Three-spin clusters in a Heisenberg magnet on an infinite decorated chain of four sites per cell

Site i has spin sᵢ and spin vector Sᵢ (ħ = 1). H is the sum of h over all shifts of the site numbers by multiples of 4. Enclose the ground-state energy per cell, e₀, for
  (a) h = 2S₁·S₄ + 4S₂·S₃ + S₃·S₄ + S₄·S₅, with all spins 1/2
  (b) h = 5S₁·S₄ + 5S₂·S₃ + S₃·S₄ + 5S₄·S₅, with all spins 1/2
  (c) h = 3S₁·S₄ + 3S₂·S₃ + 3S₃·S₄ + S₄·S₅, with all spins 1/2
  (d) h = S₁·S₄ + 2S₂·S₃ + 2S₃·S₄ + S₄·S₅, with all spins 1/2

Bounds are rounded outwards (lower ones down, upper ones up). Percentages come from the rounded numbers as printed.

(a) Giving each term its own lowest eigenvalue, e₀ ≥ −6. On the doublets of three spins ½, the swaps 2Sᵢ·Sⱼ + ½ act as reflections in mirrors 60° apart. So a cluster with couplings u, v, w has the levels −(u + v + w)/4 ± R/2, with R² = u² + v² + w² − uv − uw − vw, and a quartet at (u + v + w)/4. Translates of a term count as the same term. Split h into these parts:
  2S₁·S₄ + S₄·S₅ has R² = 4 + 1 − 2 = 3, minimum −3/4 − √3/2
  4S₂·S₃ + S₃·S₄ has R² = 16 + 1 − 4 = 13, minimum −5/4 − √13/2
So e₀ ≥ −2 − √3/2 − √13/2 ≥ −4.6689.

For an upper bound, take the state, repeated every four sites, with
  the singlets S₁·S₄ = S₂·S₃ = −3/4
A bond between separate factors of the state gives ⟨Sᵢᶻ⟩⟨Sⱼᶻ⟩. This gives ⟨h⟩ = 2·(−3/4) + 4·(−3/4) = −9/2 = −4.5.

Hence −4.6689 ≤ e₀ ≤ −4.5, a gap of 3.8% of the trial energy's depth below the spectrum's mean (at 0). A ring of 12 sites gives −4.598 (uncertified).

(b) Term by term, e₀ ≥ −12. Split h into these parts:
  S₂·S₃ ≥ −3/4
  5S₁·S₄ + 5S₄·S₅ has R² = 25 + 25 − 25 = 25, minimum −5
  4S₂·S₃ + S₃·S₄ has R² = 13, minimum −5/4 − √13/2
The shared terms add up: 1 + 4 = 5 for S₂·S₃. So e₀ ≥ −7 − √13/2 ≥ −8.8028.

For an upper bound, take the state, repeated every four sites, with
  the singlets S₂·S₃ = S₄·S₅ = −3/4
This gives ⟨h⟩ = 5·(−3/4) + 5·(−3/4) = −15/2 = −7.5.

Hence −8.8028 ≤ e₀ ≤ −7.5, a gap of 17% of the trial energy's depth below the spectrum's mean (at 0). A ring of 12 sites gives −8.440.

(c) Term by term, e₀ ≥ −15/2. Split h into these parts:
  (3/2)S₁·S₄ + S₃·S₄ has R² = 9/4 + 1 − 3/2 = 7/4, minimum −5/8 − √7/4
  (3/2)S₁·S₄ + S₄·S₅ has R² = 7/4, minimum −5/8 − √7/4
  3S₂·S₃ + 2S₃·S₄ has R² = 9 + 4 − 6 = 7, minimum −5/4 − √7/2
Here 3/2 + 3/2 = 3 for S₁·S₄; 1 + 2 = 3 for S₃·S₄. So e₀ ≥ −5/2 − √7 ≥ −5.1458.

For an upper bound, take the state, repeated every four sites, with
  the singlets S₁·S₄ = S₂·S₃ = −3/4
This gives ⟨h⟩ = 3·(−3/4) + 3·(−3/4) = −9/2 = −4.5.

Hence −5.1458 ≤ e₀ ≤ −4.5, a gap of 14% of the trial energy's depth below the spectrum's mean (at 0). A ring of 12 sites gives −4.887.

(d) Term by term, e₀ ≥ −9/2. Split h into these parts:
  S₁·S₄ + S₄·S₅ has R² = 1 + 1 − 1 = 1, minimum −1
  2S₂·S₃ + 2S₃·S₄ has R² = 4 + 4 − 4 = 4, minimum −2
So e₀ ≥ −3.

For an upper bound, take the state, repeated every four sites, with
  S₂ + S₄ (spin 1) and S₁ + S₃ (spin 1) coupled to spin 0, with scalar product −2
In a group of sites at its largest spin p, Sᵢ acts as sᵢ/p times the group's spin, and an inner bond gives sᵢsⱼ. This gives ⟨h⟩ = −1/2 + 2·(−1/2) + 2·(−1/2) = −5/2 = −2.5.

Hence −3 ≤ e₀ ≤ −2.5, a gap of 20% of the trial energy's depth below the spectrum's mean (at 0). A ring of 12 sites gives −2.739.